The band edge of a layered potential

(a) A particle on the line has H = −d²/dx² + V (ħ²/2m = 1). V is periodic, and each period has layers of widths w = (1/4, 1/2, 1/4, 1/2) and heights h = (0, 4, 8, 2). Enclose the bottom E₀ of the spectrum.
(b) As in (a), with h = (0, 10, 8, 2).
(c) As in (a), with h = (0, 16, 8, 2).

Bounds are rounded outwards (lower ones down, upper ones up), the free gap is rounded down, and the rank-one test's sum is rounded up. Percentages come from the rounded numbers as printed.

(a) The bottom belongs to a periodic function, and H ≥ V + W′ − W² for any W. The mean of V is μ = (2 + 2 + 1)/(3/2) = 10/3, an upper bound. With W′ = μ − V, W passes the interfaces at 0, 5/6, 1/2, −2/3, 0 plus a constant, so centring it gives E₀ ≥ 10/3 − (3/4)² = 133/48 > 2.7708.

On one period −d²/dx² ≥ Δ(1 − |1⟩⟨1|), with Δ ≤ 4π²/(Σw)², the free gap, and |1⟩ the normalized constant. By Cauchy–Schwarz, H ≥ E if E < Δ and Σw/(h + Δ − E) ≤ Σw/Δ. Here 16π²/9 > 17 = Δ, and E = 119/40 passes the rank-one test: 10/561 + 20/721 + 10/881 + 20/641 ≤ 0.08812 ≤ 3/34. So E₀ ≥ 119/40 = 2.975.

For an upper bound let g be periodic with mean zero and g″ = V − μ, so that ∫Vg = −∫g′². At depth t in each layer, the first-order correction is
  g = 11/72 + t/6 − 5t²/3: ∫g′² = 13/432, ∫g² = 17/3456
  g = 13/144 − 2t/3 + t²/3: ∫g′² = 7/54, ∫g² = 263/69120
  g = −23/144 − t/3 + 7t²/3: ∫g′² = 19/432, ∫g² = 137/23040
  g = −7/72 + 5t/6 − 2t²/3: ∫g′² = 31/216, ∫g² = 73/17280
In all ∫g′² = 25/72, ∫g² = 653/34560 and ∫(V − μ)g² = 107/12960. So 1 + g gives E₀ ≤ 10/3 + (−25/72 + 107/12960)/(3/2 + 653/34560) < 3.1102.

So 2.9750 ≤ E₀ ≤ 3.1102, a gap of 60% of the depth below V's mean (0.224). Numerically (uncertified) E₀ ≈ 3.10923. On the same scale the lower bounds 2.7708 and 2.9750 miss it by 151% and 60%, and the upper bounds 3.3334 and 3.1102 by 100% and 0.43%.

(b) The mean of V is μ = (5 + 2 + 1)/(3/2) = 16/3, an upper bound. With W′ = μ − V, W passes the interfaces at 0, 4/3, −1, −5/3, 0 plus a constant, so centring it gives E₀ ≥ 16/3 − (3/2)² = 37/12 > 3.0833.

Here 16π²/9 > 17 = Δ, and E = 13/3 passes the rank-one test: 3/152 + 3/136 + 3/248 + 3/88 ≤ 0.08799 ≤ 3/34. So E₀ ≥ 13/3 > 4.3333.

At depth t in each layer, the first-order correction is
  g = 37/144 − t/3 − 8t²/3: ∫g′² = 31/108, ∫g² = 1067/138240
  g = 1/144 − 5t/3 + 7t²/3: ∫g′² = 19/54, ∫g² = 1847/69120
  g = −35/144 + 2t/3 + 4t²/3: ∫g′² = 7/27, ∫g² = 29/5120
  g = 1/144 + 4t/3 − 5t²/3: ∫g′² = 13/54, ∫g² = 323/13824
In all ∫g′² = 41/36, ∫g² = 4387/69120 and ∫(V − μ)g² = 269/12960. So 1 + g gives E₀ ≤ 16/3 + (−41/36 + 269/12960)/(3/2 + 4387/69120) < 4.6182.

So 4.3333 ≤ E₀ ≤ 4.6182, a gap of 40% of the depth below V's mean (0.720). Numerically (uncertified) E₀ ≈ 4.61356. On the same scale the lower bounds 3.0833 and 4.3333 miss it by 213% and 39%, and the upper bounds 5.3334 and 4.6182 by 100% and 0.64%.

(c) The mean of V is μ = (8 + 2 + 1)/(3/2) = 22/3, an upper bound. With W′ = μ − V, W passes the interfaces at 0, 11/6, −5/2, −8/3, 0 plus a constant, so centring it gives E₀ ≥ 22/3 − (9/4)² = 109/48 > 2.270.

Here 16π²/9 > 17 = Δ, and E = 26/5 passes the rank-one test: 5/236 + 5/278 + 5/396 + 5/138 ≤ 0.08804 ≤ 3/34. So E₀ ≥ 26/5 = 5.2.

At depth t in each layer, the first-order correction is
  g = 13/36 − 5t/6 − 11t²/3: ∫g′² = 361/432, ∫g² = 211/17280
  g = −11/144 − 8t/3 + 13t²/3: ∫g′² = 49/54, ∫g² = 5447/69120
  g = −47/144 + 5t/3 + t²/3: ∫g′² = 331/432, ∫g² = 163/23040
  g = 1/9 + 11t/6 − 8t²/3: ∫g′² = 91/216, ∫g² = 277/4320
In all ∫g′² = 211/72, ∫g² = 2803/17280 and ∫(V − μ)g² = 83/324. So 1 + (4/5)g gives E₀ ≤ 22/3 + (−211/75 + 332/2025)/(3/2 + 2803/27000) < 5.682.

So 5.200 ≤ E₀ ≤ 5.682, a gap of 29% of the depth below V's mean (1.67). Numerically (uncertified) E₀ ≈ 5.6635. On the same scale the lower bounds 2.270 and 5.200 miss it by 203% and 28%, and the upper bounds 7.334 and 5.682 by 100% and 1.1%.